Periodic minorants for the fluxonium potential 0.5φ² − 4 cos φ − 2 cos 2φ

A Josephson junction shunted by an inductor, at zero flux, has H = 4n² + V in units of its charging energy, with V = 0.5φ² − 4 cos φ − 2 cos 2φ. Here n = −i d/dφ, and φ runs over the whole line. Bound the two lowest levels, E₀ and E₁.

Bounds, including those on π² and E₁ − E₀, are rounded outwards (lower ones down, upper ones up). Gaps come from the printed numbers.

Replacing the cosines by −6 leaves an oscillator of frequency √8, so E₀ ≥ −4.59 and E₁ ≥ −1.76. To do better, take a whole number M, put z = cos(φ/M), and keep the first J of the positive terms in φ² = M²[2(1 − z) + (1/3)(1 − z)² + (4/45)(1 − z)³ + …], for |φ| ≤ πM. Neumann cuts at ±πM only lower the levels, so in each parity the lesser of the inner level and the least V outside is a lower bound. With M = 3, V > 38.1 outside, as π² > 9.8, and J = 1 gives V ≥ −64z⁶ + 96z⁴ − 16z³ − 36z² + 3z + 11 inside. The inner problem's lowest even and odd states ψ have the sign of a factor G, so μₜ = ∫zᵗGψ dφ are moments of a positive measure (Handy and Bessis). Write (H − E)Gh(z) = GR, with primes for d/dz. Then ∫GRψ dφ = 0 is their recursion.
For E₀, with G = 1 and μ₀ = 1:
  R = ((4/9)z² − 4/9)h″ + (4/9)zh′ + (−64z⁶ + 96z⁴ − 16z³ − 36z² + 3z + 11 − E)h
  −64μₜ₊₆ + 96μₜ₊₄ − 16μₜ₊₃ − 36μₜ₊₂ + 3μₜ₊₁ + [(1/9)(4t² + 99) − E]μₜ − (4/9)t(t − 1)μₜ₋₂ = 0
  μ₆ = (11 − E + 3μ₁ − 36μ₂ − 16μ₃ + 96μ₄)/64
  μ₇ = (103μ₁ − 9Eμ₁ + 27μ₂ − 324μ₃ − 144μ₄ + 864μ₅)/576
  μ₈ = (281 − 27E + 81μ₁ − 742μ₂ − 18Eμ₂ − 378μ₃ + 1944μ₄ − 288μ₅)/1152
At E = −1.9,
  h = z⁸ − 2z⁷ + z⁶ + 0.6z⁴ − z³ + 0.62z² − 0.227z + 0.0517
  h′ = 8z⁷ − 14z⁶ + 6z⁵ + 2.4z³ − 3z² + 1.24z − 0.227
  h″ = 56z⁶ − 84z⁵ + 30z⁴ + 7.2z² − 6z + 1.24
  R = −64z¹⁴ + 128z¹³ + 32z¹² − 208z¹¹ + 53.6z¹⁰ + 123z⁹ + (7769/450)z⁸ − (177106/1125)z⁷ + (614501/11250)z⁶ + (16283/375)z⁵ − (67693/3750)z⁴ − 7.6952z³ + (151111/45000)z² − (4667/22500)z + 104237/900000
R is positive for −1 < z < 1. As h > 0 too, the local energy E + R/h exceeds E, and E₀ > −1.9 (Barta).
For E₁, with G = sin(φ/6) and μ₀ = 1:
  R = ((4/9)z² − 4/9)h″ + ((8/9)z + 4/9)h′ + (−64z⁶ + 96z⁴ − 16z³ − 36z² + 3z + 100/9 − E)h
  −64μₜ₊₆ + 96μₜ₊₄ − 16μₜ₊₃ − 36μₜ₊₂ + 3μₜ₊₁ + [(4/9)(t² + t + 25) − E]μₜ + (4/9)tμₜ₋₁ − (4/9)t(t − 1)μₜ₋₂ = 0
  μ₆ = (100 − 9E + 27μ₁ − 324μ₂ − 144μ₃ + 864μ₄)/576
  μ₇ = (4 + 108μ₁ − 9Eμ₁ + 27μ₂ − 324μ₃ − 144μ₄ + 864μ₅)/576
  μ₈ = (284 − 27E + 97μ₁ − 724μ₂ − 18Eμ₂ − 378μ₃ + 1944μ₄ − 288μ₅)/1152
At E = 4,
  h = z⁸ − 1.4z⁶ + 0.8z⁴ − 0.07z² − 0.03z + 0.054
  h′ = 8z⁷ − 8.4z⁵ + 3.2z³ − 0.14z − 0.03
  h″ = 56z⁶ − 42z⁴ + 9.6z² − 0.14
  R = −64z¹⁴ + 185.6z¹² − 16z¹¹ − 221.6z¹⁰ + 25.4z⁹ + (38428/225)z⁸ − (2593/225)z⁷ − (112448/1125)z⁶ − (232/75)z⁵ + (14869/375)z⁴ + (6427/4500)z³ − (31433/4500)z² − (631/4500)z + 487/1125
R is positive for −1 < z < 1, with minimum 0.0027 at z ≈ 0.390. Also h > 0, so E₁ > 4.

The table has the best bounds found for other M and J too, each with an exactly checked h. Diagonalization guides the choice of M, E and the highest moment, and the times leave out the lower orders run first. The gap is from E₀'s lower bound to its best upper bound, which is given below, relative to E₁ − E₀ ≈ 6.77.

M | J | highest moment in either parity | E₀ ≥ | E₁ ≥ | gap | seconds
3 | 1 | 32 | −1.6513 | 5.054 | 8.0×10⁻⁴ | 0.9
3 | 2 | 32 | −1.64619 | 5.1206 | 4.6×10⁻⁵ | 1
4 | 1 | 40 | −1.6490 | 5.087 | 4.6×10⁻⁴ | 2
4 | 3 | 40 | −1.6458867 | 5.12842 | 9.1×10⁻⁷ | 2
5 | 4 | 48 | −1.64588083 | 5.1286932 | 4.1×10⁻⁸ | 5
6 | 8 | 56 | −1.64588066 | 5.1287014 | 1.6×10⁻⁸ | 10

For M = 4 and J = 3 the potential is (−11520z⁸ + 23040z⁶ − 15840z⁴ − 32z³ + 4536z² − 1056z + 602)/45. Moments up to z⁸, z¹², z¹⁶, z²⁰, z²⁴, z³² and z⁴⁰ give E₀ ≥ −6.1, −2.9, −1.93, −1.688, −1.6508, −1.645928 and −1.6458867.

From above, a Gaussian of variance v, and φ times it, have the energies
  1/v + 0.5v − 4 exp(−0.5v) − 2 exp(−2v)
  3/v + 1.5v − 4(1 − v) exp(−0.5v) − 2(1 − 4v) exp(−2v)

oscillator states of each parity | v | E₀ ≤ | E₁ ≤
1 | 0.7 | −1.53 | 5.38
4 | 0.7 | −1.6447 | 5.1336
12 | 0.7 | −1.64588052 | 5.1287026
45 | 0.6 | −1.64588055 | 5.1287026

So the best bounds put the transition energy E₁ − E₀ in [6.77458195, 6.77458326].